Four particles with a logarithmic potential in two dimensions: the lowest level of each permutation symmetry

Four particles of equal mass move in the two-dimensional continuum at zero total momentum, with H = Σpᵢ²/2m + Σv(rᵢⱼ) over 6 pairs and v(r) = ln r. Units are ħ = m = 1. Functions of their positions are sorted by Young diagrams, from the symmetric [4] to the antisymmetric [1,1,1,1]. Bound the bottom E of the spectrum for each diagram. Which orderings follow?

Bounds and ranges are rounded outwards (lower ends down, upper ends up); error margins can move even an exact value by one in its last digit. Gaps come from the printed numbers.

Pairs. At zero total momentum H is the sum over pairs of ap² + v with a = 2/4 (Hall–Post), so an even pair is above that operator's lowest even level, and an odd pair above its lowest odd one. These are at least 0.179 and 1.039. On average, even pairs outnumber odd ones by the diagram's content, Σ(column − row).
Stars. H is also half the sum, over each choice of a central particle, of the others moving independently around it in ap² + v with a = 1/3 (Lévy-Leblond). They must fill its levels as if each column of the diagram were one kind of fermion. Let Fₙ be the sum of the lowest n states; labels such as 1p count the levels within a partial wave. A column of length n then contributes [(4 − n)Fₙ + nFₙ₋₁]/2. The lowest states are at or above −0.023 (1s) and 0.836 (1p ×2).
diagram | content | even, odd pairs | pairs: E ≥
[4] | 6 | 6, 0 | 1.074
[3,1] | 2 | 4, 2 | 2.794
[2,2] | 0 | 3, 3 | 3.654
[2,1,1] | −2 | 2, 4 | 4.514
[1,1,1,1] | −6 | 0, 6 | 6.234
Stars beat pairs for none of these; for [1,1,1,1] they give 2 F₃ ≥ 3.298.

Upper bounds come from one determinant for each column, a product that has exactly that symmetry because the columns fill nested sets of oscillator orbitals, the lowest being exp(−r²/2s), filled in the order x, y, xx, xy, …. With Q quanta, their internal kinetic energy is (Q + 3)/2s, and their potential energy is a sum of Talmi integrals Iₖ, the means of v in the densities r²ᵏ exp(−r²/2s). As v is concave in r², any tangent α + λr² lies above it, and that solvable problem bounds E from the same side (envelope theory). The gap to the best lower bound is relative to the trial state's kinetic energy.
diagram | Q | ⟨V⟩ | s | E ≤ | envelope: E ≤ | gap
[4] | 0 | 6I₀ | 0.5 | 1.269 | 3.001 | 6.5%
[3,1] | 1 | 4I₀ + 2I₁ | 0.667 | 3.132 | 4.727 | 11%
[2,2] | 2 | (11/4)I₀ + (5/2)I₁ + (3/4)I₂ | 0.833 | 4.614 | 6.065 | 32%
[2,1,1] | 2 | 2I₀ + 4I₁ | 0.833 | 4.801 | 6.065 | 9.6%
[1,1,1,1] | 4 | (25/4)I₁ − (5/2)I₂ + (9/4)I₃ | 1.17 | 7.123 | 8.084 | 30%

What follows. The bounds order 9 of the 10 pairs of diagrams, through chains of these steps: [4] is below [3,1]; [3,1] is below [2,2] and [2,1,1]; [2,2] and [2,1,1] are below [1,1,1,1]. The step from [4] to [3,1] costs between 1.52 and 2.06.